A one-dimensional cluster A₂BC with contact forces

The real line holds two bosons A of mass 2, one particle B of mass 2 and one particle C of mass 3. H = Σpᵢ²/2mᵢ + Σgᵢⱼδ(xᵢ − xⱼ) over six pairs (ħ = 1), where g(AA) = 1, g(AB) = −4, g(AC) = −1 and g(BC) = 0. Is A₂BC stable, and where is the bottom E of its spectrum?

Decimal bounds, including those on the margin of stability, are rounded outwards (lower ones down, upper ones up). Percentages come from the printed bounds.

A pair of reduced mass μ has the cusp exp(−κ|x|), with κ = −μg: κ(AA) = −1 × 1 = −1, κ(AB) = 4 × 1 = 4, κ(AC) = 1 × 6/5 = 6/5 and κ(BC) = 0 × 6/5 = 0. So AB is bound at −½ × 4 × 4 = −8 and AC is bound at −½ × 6/5 × 1 = −3/5.

Hall–Post: the internal kinetic energy is the sum of the pairs' relative ones with weights (mᵢ + mⱼ)/9, and each weight divides that pair's energy. Dropping the AA repulsion leaves E ≥ −2 × 8/(4/9) − 2 × (3/5)/(5/9) = −954/25 = −38.1600.

Barta: E is at least the least Hψ/ψ of any positive ψ. The product ψ of the six cusps cancels every δ, and decays in each gap at the rate a = Σκ of the pairs spanning it. With vᵢ = −∂ᵢ ln ψ/mᵢ, the six orderings up to reflection have
ordering | a | v | Hψ/ψ = −Σ½mv² | probability
AABC | 21/5, 52/5, 12/5 | −21/10, −31/10, 4, 4/5 | −441/100 − 961/100 − 16 − 24/25 = −1549/50 | 0.1382
AACB | 21/5, 52/5, 8 | −21/10, −31/10, 4/5, 4 | −441/100 − 961/100 − 24/25 − 16 = −1549/50 | 0.0415
ABAC | 21/5, 21/5, 12/5 | −21/10, 0, 9/10, 4/5 | −441/100 − 81/100 − 24/25 = −309/50 | 0.3423
ABCA | 21/5, 21/5, 21/5 | −21/10, 0, 0, 21/10 | −441/100 − 441/100 = −441/50 | 0.1956
ACAB | 21/5, 21/5, 8 | −21/10, 0, −19/10, 4 | −441/100 − 361/100 − 16 = −1201/50 | 0.1027
BAAC | 8, 21/5, 12/5 | −4, 19/10, 9/10, 4/5 | −16 − 361/100 − 81/100 − 24/25 = −1069/50 | 0.1797
The least value, in AABC and AACB, proves E ≥ −1549/50 = −30.9800. The probabilities go as 1/Πa, and averaging with their unrounded values gives E ≤ −64281/4090 ≤ −15.7166.

The v need not be a gradient. Squaring ∂ᵢ + mᵢvᵢ proves E ≥ −max Σ½mv² whenever the separation speeds of two neighbours, before and after their exchange, add up to at least −2g: −2 for AA, 8 for AB, 2 for AC and 0 for BC. The optimum rounds to this, with v reversed and negated in mirror images.
ordering | v | Σ½mv²
AABC | −1.48, −2.48, 2.94, 0.67 | 17.65775
AACB | −1.47, −2.47, 0.67, 2.94 | 17.57875
ABAC | −3.29, −0.6, 1.98, 1.28 | 17.5621
ABCA | −3.1, 0.12, 0.12, 2.82 | 17.5984
ACAB | −1.95, −0.16, −1.3, 3.48 | 17.6413
BAAC | −3.64, 1.67, 0.67, 0.88 | 17.649
In ABAC, for instance, AB has 2.69 + 5.31 = 8 with BAAC, BA has 2.58 + 5.42 = 8 with AABC and AC has −0.7 + 2.7 = 2 with ABCA. Hence E ≥ −17.65775.

For an upper bound, let the rate in a gap depend freely on the two groups that it separates: a = 5 for A–ABC, 7.6 for B–A₂C, 3 for C–A₂B, 9.5 for A₂–BC and 5.4 for AB–AC.
ordering | probability, rounded to sum to 1 | v | Σ½mv² | contacts Σga
AABC | 0.1650 | −2.5, −2.25, 3.25, 1 | 23.38 | 5 − 38 = −33
AACB | 0.0651 | −2.5, −2.25, 19/30, 3.8 | 26.35 | 5 − 9.5 = −4.5
ABAC | 0.2902 | −2.5, −0.2, 1.2, 1 | 9.230 | −20 − 21.6 − 3 = −44.6
ABCA | 0.1741 | −2.5, −0.2, 2/15, 2.5 | 12.57 | −20 − 5 = −25
ACAB | 0.1146 | −2.5, −2/15, −1.1, 3.8 | 21.93 | −5 − 5.4 − 30.4 = −40.8
BAAC | 0.1910 | −3.8, 1.1, 1.2, 1 | 18.59 | −30.4 + 5.4 − 3 = −28
The unrounded entries give E ≤ −16.5547, and sums of 3, 8 and 24 such functions, with identical particles told apart and then symmetrized, give −16.8156, −16.8768 and −16.9104 (1.3 s).

Against E ≤ −16.9104, relative gaps are 126% for Hall–Post, 83% for Barta and 4.2% for the unrounded v, whose bound is −17.6178 (20 ms). Dropping the AA repulsion lowers that to −19.622. Uncertified, the optimum's multipliers (and the trial state) give probability 0.221 (0.273) to ABAC, 0.200 (0.184) to BAAC and 0.219 (0.181) to AABC, the trial state's three likeliest orderings, while ⟨δ⟩ is 1.65 (2.03) for AA, 4.12 (3.97) for AB, 1.96 (2.03) for AC and 1.78 (1.88) for BC.

The same bound on the fragments gives thresholds of at least −15.3901 for C + A₂B, at least −8.8252 for A + ABC, −43/5 for AB + AC, at least −1.0020 for B + A₂C and 0 for A₂ + BC. So A₂BC is stable, by at least 1.5203, or about 9.0% of |E|.